Exactly solvable pieces for the SU(3) Heisenberg model on a modulated checkerboard lattice, J = (1, 1/2, 2/3)

SU(3) spins, each with three colours, sit on an infinite checkerboard lattice with a periodic pattern of couplings. Its 2D cell has four sites (A1 to A4), and A3(1,0) is A3 shifted by (1,0) cells. Each cell's twelve bonds form three symmetry classes:
class 1, J₁ = 1: A1–A3(1,0), A1–A4, A2–A3, A2–A4(−1,0) (making squares)
class 2, J₂ = 1/2: A1–A3, A1–A4(0,1), A2–A3(0,−1), A2–A4 (making squares)
class 3, J₃ = 2/3: A1–A2, A1–A2(1,1), A3–A4, A3–A4(−1,1) (making chains)
H = Σ J Pᵢⱼ counts each bond once, and Pᵢⱼ swaps two sites' colours. Bound the ground-state energy per site, e.

Decimal bounds are rounded outwards (lower ones down, upper ones up). Gaps and percentages come from the printed numbers.

Let pₖ be the mean of ⟨P⟩ over class k. The classes have 1, 1 and 1 bonds per site, so e = p₁ + (1/2)p₂ + (2/3)p₃. An operator inequality on a small piece, averaged over its symmetry copies, constrains p₁, p₂ and p₃ in any state. Minimizing e under such constraints gives a lower bound. A piece's sites are numbered as listed. The sum C of all swaps within a set equals Σ (column − row) over the boxes of its Young diagram, which has at most three rows, and subsets' diagrams combine by the Littlewood–Richardson rule. Diagrams are given by row lengths, in the order of the C terms.

Single bonds allow −1 ≤ p₁, p₂, p₃ ≤ 1, so e ≥ −13/6, with the optimum p = (−1, −1, −1).

Stars.
(a) On the four-arm star {A1, A2, A4, A3(1,0), A2(1,1)}, P₁₂+P₁₃+P₁₄+P₁₅ = C(1…5) − C(2…5) has minimum −2, at [2,2,1] [2,2] (C = −2, 0) and [3,1,1] [3,1] (C = 0, 2), and next −1, at [4,1] [4] (C = 5, 6). Its bonds 1–3, 1–4 (class 1) and 1–2, 1–5 (class 3) give 2p₁ + 2p₃ ≥ −2, which the last optimum's −4 violates.
(b) The four-arm star {A1, A3, A4, A3(1,0), A4(0,1)} has the levels of (a). Its bonds 1–3, 1–4 (class 1) and 1–2, 1–5 (class 2) give 2p₁ + 2p₂ ≥ −2, which the last optimum's −4 violates.
(c) On the six-arm star {A1, A2, A3, A4, A3(1,0), A4(0,1), A2(1,1)}, P₁₂+P₁₃+P₁₄+P₁₅+P₁₆+P₁₇ = C(1…7) − C(2…7) has minimum −2, at [3,3,1] [3,3] (C = 1, 3), [4,2,1] [4,2] (C = 3, 5) and [5,1,1] [5,1] (C = 7, 9), and next −1. Its bonds 1–4, 1–5 (class 1), 1–3, 1–6 (class 2) and 1–2, 1–7 (class 3) give 2p₁ + 2p₂ + 2p₃ ≥ −2, which the last optimum's −6 violates.
By (a), (b) and (c), e = (1/4)(2p₁ + 2p₃) + (1/6)(2p₁ + 2p₂) + (1/12)(2p₁ + 2p₂ + 2p₃) ≥ −1/2 − 1/3 − 1/6 = −1, now at p = (−1, 0, 0).

Simplices gain nothing, as p = (−1, 0, 0) still satisfies the one inequality kept for these pieces: 2p₁ + 2p₂ + 2p₃ ≥ −2, from equal weights on the tetrahedron {A1, A2, A3, A4}.

Complete multipartite pieces.
(d) On the square {A1, A2(1,0), A4, A3(1,0)} (opposite corners first), P₁₃+P₁₄+P₂₃+P₂₄ = C(1…4) − C(3,4) − C(1,2) has minimum −2, at [2,1,1] [2] [1,1] (C = −2, 1, −1) and [2,2] [2] [2] (C = 0, 1, 1), up to swapping like groups of sites, and next 0, for example at [2,1,1] [1,1] [1,1] (C = −2, −1, −1). Its four bonds of class 1 give 4p₁ ≥ −2, which the last optimum's −4 violates.
By (a), (c) and (d), e = (1/12)(2p₁ + 2p₃) + (1/4)(2p₁ + 2p₂ + 2p₃) + (1/12)(4p₁) ≥ −1/6 − 1/2 − 1/6 = −5/6, now at p = (−1/2, 0, −1/2).

Pieces with weighted inner bonds.
(e) On the 7-site piece {A1, A2, A3, A4, A3(1,0), A4(0,1), A2(1,1)}, 3(P₁₂+P₁₃+P₁₄+P₁₅+P₁₆+P₁₇) + P₂₃+P₂₄+P₃₄+P₅₆+P₅₇+P₆₇ = 3C(1…7) − 3C(2…7) + C(5…7) + C(2…4) has minimum −6, at [3,2,2] [3,2,1] [2,1] [1³] (C = −1, 0, 0, −3), [3,3,1] [3,3] [2,1] [2,1] (C = 1, 3, 0, 0) and [4,2,1] [4,2] [2,1] [2,1] (C = 3, 5, 0, 0), up to swapping like groups of sites, and next −3. Its four class-1, four class-2 and four class-3 bonds, counted with their weights, give 8p₁ + 8p₂ + 8p₃ ≥ −6, which the last optimum's −8 violates.
By (a), (d) and (e), e = (1/12)(2p₁ + 2p₃) + (1/12)(4p₁) + (1/16)(8p₁ + 8p₂ + 8p₃) ≥ −1/6 − 1/6 − 3/8 = −17/24, now at p = (−1/2, 1/4, −1/2).

Trial states give upper bounds.
A group of n sites, antisymmetrized in n colours, has P = −1 inside. Between groups of n and m sites with s colours in common, ⟨P⟩ = s/(nm).
Colour {A1, A4} with 1,2, {A2, A3} with 2,3, {A1(0,1), A4(0,1)} with 1,3, {A2(0,1), A4(−1,1)} with 1,2, {A3(0,1), A1(−1,1)} with 2,3 and {A2(0,2), A3(0,2)} with 1,3, and repeat by (1,1) and (1,−2). Then p₁ = (6 × (−1) + 6 × 1/4)/12 = −3/8, p₂ = 1/4 and p₃ = (11 × 1/4 + 1/2)/12 = 13/48, so e ≤ −5/72 < −0.0694.
Colour {A1, A3(1,0), A2(1,1)} with 1,2,3, {A3, A1(−1,0), A4(−1,1)} with 1,2,3, {A4, A1(0,−1), A2(1,0)} with 1,2,3 and {A2(0,1), A3(0,1), A4(0,1)} with 1,2,3, and repeat by (1,1) and (1,−2). Then p₁ = (4 × (−1) + 8 × 1/3)/12 = −1/9, p₂ = (4 × (−1) + 8 × 1/3)/12 = −1/9 and p₃ = (4 × (−1) + 8 × 1/3)/12 = −1/9, so e ≤ −13/54 < −0.2407.
Random colours have e = 13/18, and the second state gains 26/27 on that.

Each row keeps the pieces above it, except in the last column. Gaps run from the exact fractions above to the −13/54 of the second state, relative to that gain.
pieces added | inequalities kept for these pieces (the strongest for each left side) | e ≥ | gap | e ≥ from these and single bonds
single bonds | 6 | −2.1667 | 200% | −2.1667
stars | 16 | −1.0000 | 79% | −1.0000
simplices | 1 | −1.0000 | 79% | −1.1667
complete multipartite pieces | 5 | −0.8334 | 62% | −1.0834
pieces with weighted inner bonds | 35 | −0.7084 | 49% | −0.8334
The last column also rests on:
  2p₁ + 2p₃ ≥ −2, from equal weights on the square {A1, A3, A2, A4} (opposite corners first)
  2p₂ + 2p₃ ≥ −2, from equal weights on the square {A1, A4, A2, A3} (opposite corners first)
  2p₁ − p₂ + 2p₃ ≥ −3, from weights 2 (1–2, 1–3) and −1 (2–3) on the triangle {A1, A2, A4}
  8p₁ + 5p₂ + 5p₃ ≥ −6, from weights 3 (1–2, 1–3, 1–4, 1–5) and 2 (3–4, 3–5, 4–5) on the 5-site piece {A1, A3(1,0), A2, A3, A4}
  for simplices, e = (1/2)p₁ + (1/6)p₃ + (1/4)(2p₁ + 2p₂ + 2p₃) ≥ −1/2 − 1/6 − 1/2 = −7/6
  for complete multipartite pieces, e = (1/12)(2p₁ + 2p₃) + (1/4)(2p₂ + 2p₃) + (5/24)(4p₁) ≥ −1/6 − 1/2 − 5/12 = −13/12
  for pieces with weighted inner bonds, e = (1/18)(2p₁ − p₂ + 2p₃) + (1/9)(8p₁ + 5p₂ + 5p₃) ≥ −1/6 − 2/3 = −5/6
Of the inequalities kept in all rows together, 47 aren't printed above, as no bound in the table needs them.

So −0.7084 ≤ e ≤ −0.2407. The second state leaves slack 14/9 in (a), 14/9 in (d) and 10/3 in (e). Multiplied by 1/12, 1/12 and 1/16, that is 27.7%, 27.7% and 44.6% of the gap of 101/216. With e ≤ −13/54, single bonds and the lettered inequalities force −0.500 ≤ p₁ ≤ 0.602; p₃ ≤ 0.764.

With unweighted pieces alone, the bound depends on the number of colours as follows:
colours | inequalities that decide | e ≥
2 | 2p₁ ≥ −1 (two-arm star); 2p₁ + 2p₃ ≥ −1 (four-arm star); p₁ + p₂ + p₃ ≥ 0 (triangle) | −1/4
3 | 2p₁ + 2p₃ ≥ −2 (four-arm star); 2p₁ + 2p₂ + 2p₃ ≥ −2 (six-arm star); 4p₁ ≥ −2 (square) | −5/6
4 | p₁ ≥ −1 (bond); 2p₁ + 2p₃ ≥ −3 (four-arm star); 2p₁ + 2p₂ + 2p₃ ≥ −3 (six-arm star) | −4/3
5 | p₁ ≥ −1 (bond); p₃ ≥ −1 (bond); 2p₁ + 2p₂ + 2p₃ ≥ −4 (six-arm star) | −5/3
6 | p₁ ≥ −1 (bond); p₃ ≥ −1 (bond); 2p₁ + 2p₂ + 2p₃ ≥ −5 (six-arm star) | −23/12
8 | p₁ ≥ −1 (bond); p₂ ≥ −1 (bond); p₃ ≥ −1 (bond) | −13/6